The best order of 4 unequal parallel dipoles on a ring

4 classical particles move on a circle of radius 1: 1 of kind A (moment q = 2), 2 of kind B (moment q = 3) and 1 of kind C (moment q = 6). A pair at chord distance r adds qq′/r³. Find the order in the ground state, and enclose its energy E₀.

Bounds, including the cost of other orders, are rounded outwards (lower ones down, upper ones up), and the closest rival's energy down and its slack up. Percentages come from the printed bounds.

Clusters first. Each pair is best off diametrically opposite, which gives AB 2 × 0.75, AC 1 × 1.5, BB 1 × 1.125, BC 2 × 2.25. So E₀ ≥ 8.625. The sum of a triple's three such pair energies has the minimum (certified as below) ABB 4.009 (×1), ABC 6.659 (×2), BBC 8.485 (×1). Each pair lies in 2 triples, and dividing the total by 2 gives E₀ ≥ 12.90.

In a fixed cyclic order a pair's angle θ stays between 0 and 2π, and with r = 2 sin(θ/2) its energy has a second derivative of at least (3/32)qq′. Under shifts δ with Σqδ = 0, the pairs' Taylor terms ½ × (3/32)qq′(δ − δ′)² add up to (21/32)Σqδ², as Σq = 14. So trial angles with net torques G (per radian) bound their whole order by E ≥ E_trial − Σ (8/21)G²/q. Take ABBC at 0, 79, 165, 267 degrees. For each later particle, a row gives the distance, the pair energy and the torque on that particle, each calculated from the angles.
A₁ | 1.272, 2.9143, 5.303 | 1.983, 0.7696, 0.152 | 1.451, 3.9301, −5.594
B₂ | 1.364, 3.5465, 5.705 | 1.995, 2.2665, −0.238
B₃ | 1.554, 4.7937, 5.823
particle | G | slack
A₁ | 0.139 | 0.0037
B₂ | −0.164 | 0.0034
B₃ | 0.034 | 0.00015
C₄ | −0.009 | 5.1×10⁻⁶
The rows' pair energies sum to 7.614 + 5.813 + 4.7937. The minimum for ABBC is therefore in [18.2134, 18.2208].

trial for ABBC | lower | upper | gap/E₀
equal spacing | 13.1 | 19.0 | 32%
equilibrium rounded to 5° | 18.10 | 18.25 | 0.82%
equilibrium rounded to 1° | 18.2134 | 18.2208 | 0.041%
equilibrium rounded to 0.1° | 18.220197 | 18.220234 | 0.00020%
Measured from the final upper bound, the cluster bounds leave 53% and 29%.

The closest rival, ABCB, taken at 0, 78, 180, 282, has the torques 0, 0.134, 0, −0.134, so it can't go below its energy less its slack, 18.3079 − 0.0046 = 18.3033. Certifying all 2 orders (up to rotation and reflection) at their equilibria, in interval arithmetic, took under 0.01 s.
rank | order | spacings, each to the nearest degree | E, at least
1 | ABBC | 79, 86, 102, 93 | 18.220228
2 | ABCB | 78, 102, 102, 78 | 18.3073
The first equilibrium's energy is at most 18.220229. So 18.220228 ≤ E₀ ≤ 18.220229, and the ground state is ABBC. Any inequivalent order costs at least 0.087 more, about 0.48% of E₀.